Delsarte–Yudin and Cohn–Woo three-point bounds for 37 axes on ℝP⁸ with the Coulomb repulsion 1/r

N = 37 undirected axes in ℝ⁹ act as classical particles. Two at an angle θ have the distance r = sin θ. The energy E sums 1/r over all 666 pairs, and E₀ is its minimum.

Bounds are rounded outwards (lower ones down, upper ones up). The percentages that pairs and triples leave or close come from the printed bounds.

With t = cos²θ, a pair has f(t) = 1/(1 − t)^(1/2). The zonal polynomials of ℝP⁸ are P₁ = (9t − 1)/8, P₂ = (143t² − 66t + 3)/80, P₃ = (221t³ − 195t² + 39t − 1)/64, P₄ = (969t⁴ − 1292t³ + 510t² − 60t + 1)/128, … By the addition theorem, each structure factor S_k = 1 + (2/37) Σ_pairs P_k(t) is a sum of squares. For h = Σ c_k P_k,
E = 684.5 c₀ − 18.5 h(1) + Σ_pairs (f − h) + 18.5 Σ_(k≥1) c_k S_k,
so E₀ ≥ 684.5 c₀ − 18.5 h(1) if h ≤ f and c₁, c₂, … ≥ 0.

Where should h touch f? The uniform moments are ⟨t^j⟩ = 1/9, 1/33, … If S₁ to S_m vanished, a particle's 36 partners would have Σ t^j = 37⟨t^j⟩ − 1 = 28/9, 4/33, … up to j = m. Rule m, the Gauss or Radau quadrature for these sums, puts w partners at each root t of a polynomial. As f's derivatives are nonnegative, its Hermite interpolant there is an h ≤ f. Each has c_k ≥ 0, and proves E₀ ≥ 18.5 Σ w f. The last column is the rule's own 1 + Σ w P_(m+1)(t), which no real configuration can make negative. All entries are calculated from the unrounded t and w.
m | polynomial | t (w) | f(t) | lower bound | S_(m+1)
1 | 81t − 7 | 0.086 (36) | 1.046 | 696.788 | 0.26
At m = 2 the rule needs w = −44 at t = 0. Rule 1 has S₃ = 1.6, S₄ = 0.67, S₅ = 1.1, S₆ = 0.98, S₇ = 0.97, and nothing negative up to k = 12, so by duality those degrees add nothing.

The tangent at t = 0.09 is, to 6 decimals,
h = 1.048285 + 0.575981(t − 0.09)
= 0.996447 + 0.575981t
= 1.060444 + 0.511983 P₁.
Here f − h = (t − 0.09)² f⁽²⁾(ξ)/2 ≥ 0, h(1) = 1.572427 and E₀ ≥ 696.78.

Rule 1 needs equiangular axes with Σ_z (x·z)(z·y) = (37/9) x·y. Among the 35 triangles on a pair, positive minus negative products of cosines would number (19/9)/√t = 7.1813, so 21.0907 would be positive, which isn't an integer. About one particle, each of its partners would see others at azimuthal cosines 0.227 (×21.091), −0.416 (×13.909), so (from the unrounded values) their structure factors on S⁷ would start 0, 0, 0.35, 0.24, 1.77, 1.54.

For three distinct particles x, y, z let u = x·y, v = x·z, p = y·z − uv and q = (1 − u²)(1 − v²). The zonal polynomials of the azimuths about x become Q₀ = 1, Q₁ = p, Q₂ = (8p² − q)/7, Q₃ = (10p³ − 3pq)/7, Q₄ = (40p⁴ − 20p²q + q²)/21, Q₅ = (56p⁵ − 40p³q + 5pq²)/21, … Averaged over triples, for i, j of the parity of k, M_k[i, j] = 35⟨u^i v^j Q_k⟩ + ⟨u^(i+j) (1 − u²)^k⟩ is positive semidefinite, by the same addition theorem, and the Gram determinant requires q ≥ p². A semidefinite program adds this up to total degree D, and interval arithmetic verifies its bound.
D | moments | nearest shells t (w) with w > 0.06, uncertified | lower bound | seconds
8 | 14 | 0.09 (36) | no gain | 0.08
12 | 33 | 0.09 (36) | no gain | 0.3
16 | 63 | 0.09 (36) | no gain | 1.3
20 | 107 | 0.09 (36) | no gain | 6.4

The best of 1000 numerical descents has, numerically, 2 kinds of site (36 + 1). Its pairs lie at t = 0.0005 (×72), 0.075 (×144), 0.091 (×36), 0.100 (×180), 0.101 (×144), 0.102 (×36), 0.132 (×36), 0.134 (×18), where f = 1.000, 1.040, 1.049, 1.054, 1.055, 1.055, 1.074, 1.075 (at the unrounded t). Its verified energy gives 696.788 ≤ E₀ ≤ 697.132. Random positions average 715.14, so the correlation energy (the amount that the upper bound saves) is 18.01. Pairs alone leave 1.9% of the correlation energy. Triples close 0% of that at D = 8, 0% at D = 12, 0% at D = 16 and 0% at D = 20, leaving 1.9%.